Freezing one spin at a time: a lower bound for a C₁₂H₁₂ dication with one square in the Hubbard model

The neutral parent is C₁₂H₁₂, with the SMILES [CH2]C(=C)C1=CC(C([CH2])=C)=C1C=C. Its 12 carbons, numbered in that order, have one π orbital each, and the 12 bonds are 1–2–3, 4–5–6–7–8, 10–11–12, 2–4, 4–10, 6–10 and 7–9. The Hamiltonian is H = −t Σ hᵢⱼ + U Σ nᵢ↑nᵢ↓, where hᵢⱼ = Σσ (c†ᵢσ cⱼσ + h.c.) hops along a bond. Here t = 1 and U = 4, so energies are in units of t.

We bound E₀, the lowest energy of this finite lattice model with 10 π electrons, from below using only 12×12 matrices.

Bounds are rounded outwards (lower ones down, upper ones up), unless marked “about”. Gaps and percentages come from the printed numbers.

The Hückel levels are ±2.449, ±1.732, ±1.414, ±1 and 0 (four times), so 10 free electrons leave an open shell, with two in the four orbitals at 0. Minimizing the one-body part and the interaction separately gives about −13.19. From above, the best determinant found, which breaks spin symmetry with |n↑ − n↓| up to 0.87, gives −7.035 and a Lanczos vector of spin 0 over 627,264 determinants gives E₀ ≤ −8.405, a correlation energy of 1.370.

Every multiplet has a state with five electrons of each spin. Write H = H↑ + H↓, where H↑ has the up spins' one-body terms and half of the interaction. The down electrons don't move in H↑ (a Falicov–Kimball model), so its minimum is found by freezing them on five atoms, raising those by 2, and filling the lowest five levels. H↓ has the same minimum. There are 792 patterns, in 228 symmetry classes, and all were bounded in interval arithmetic in 0.02 s. These are the lowest eight and the highest two. A bond is cut if just one of its ends holds a frozen electron.

frozen on | equivalent patterns | bonds cut | moving electrons there | energy ≥
{1, 3, 4, 8, 9} | 2 | 7 | 0.50 | −5.0156
{1, 3, 8, 9, 11} | 1 | 6 | 0.49 | −4.8886
{1, 3, 4, 6, 8} | 4 | 9 | 0.58 | −4.8271
{1, 3, 5, 8, 12} | 4 | 6 | 0.49 | −4.8241
{1, 3, 8, 10, 12} | 4 | 7 | 0.51 | −4.8177
{1, 5, 8, 10, 12} | 4 | 8 | 0.53 | −4.8128
{1, 3, 4, 5, 12} | 2 | 6 | 0.50 | −4.8114
{1, 3, 8, 9, 12} | 1 | 5 | 0.47 | −4.7741
{2, 7, 10, 11, 12} | 1 | 8 | not unique | −3.5999
{2, 4, 6, 7, 11} | 1 | 10 | not unique | −3.5390

With {1, 3, 4, 8, 9} frozen, the filled levels are −2.168, −1.260, −1.052, −0.535 and 0, and the next is 0.962. Before rounding, the filled levels add up to the table's first energy, so E₀ ≥ 2×(−5.0156) = −10.0312. That closes 66% of the distance from −13.19 to the upper bound and leaves 119% of the correlation energy.

Nothing yet makes the frozen and the moving electrons share one density, as the two spins do at Sᶻ = 0 in any multiplet. Adding Σ wᵢ(nᵢ↑ − nᵢ↓) to H↑ and subtracting it from H↓ leaves H unchanged, and keeps the halves mirror images. A moving electron now pays wᵢ and a frozen one −wᵢ. The table gives mean densities per spin and atom for the pattern above, each rounded on its own, and tuned values of w, with w₁ = 0.

equivalent atoms | frozen | moving | trial state | w
1, 3, 8, 9 | 1 | 0.09 | 0.47 | 0
2, 7 | 0 | 0.73 | 0.45 | 0.24
4, 6 | 1/2 | 0.29 | 0.36 | 0.12
5 | 0 | 0.75 | 0.36 | 0.05
10 | 0 | 0.70 | 0.34 | 0.11
11 | 0 | 0.50 | 0.42 | 0.19
12 | 0 | 0.68 | 0.41 | 0.02

lowest patterns now | bonds cut | filled levels' sum ≥ | Σw over the pattern | energy ≥
{1, 5, 8, 10, 11} | 7 | −4.1554 | 0.35 | −4.5054
{1, 3, 4, 7, 8} | 7 | −4.1443 | 0.36 | −4.5043
{1, 2, 5, 8, 10} | 8 | −4.1034 | 0.4 | −4.5034
{1, 2, 8, 10, 11} | 6 | −3.9623 | 0.54 | −4.5023
{1, 3, 4, 8, 9} | 7 | −4.3818 | 0.12 | −4.5018
{1, 3, 4, 8, 11} | 8 | −4.1914 | 0.31 | −4.5014

So E₀ ≥ 2×(−4.5054) = −9.0108, and the gap shrinks by 63%, to 44% of the correlation energy. For other U and electron numbers N the same steps give:

U | N | a lowest pattern at w = 0 | bonds cut | E₀ ≥ | with tuned w | E₀ ≤ (determinant)
−4 | 10 | {2, 5, 7, 10, 12} | 12 | −27.585 | −27.171 | −25.406
0.5 | 10 | {1, 3, 4, 8, 9} | 7 | −12.637 | −12.404 | −12.254
2 | 10 | {1, 3, 4, 8, 9} | 7 | −11.281 | −10.549 | −9.621
8 | 10 | {1, 3, 4, 8, 9} | 7 | −8.643 | −7.688 | −4.976
16 | 10 | {1, 3, 8, 11, 12} | 4 | −7.806 | −7.035 | −4.341
4 | 8 | {1, 3, 8, 12} | 4 | −11.154 | −9.819 | −8.105
4 | 12 | {1, 3, 4, 6, 7, 11} | 11 | −7.338 | −7.338 | −5.406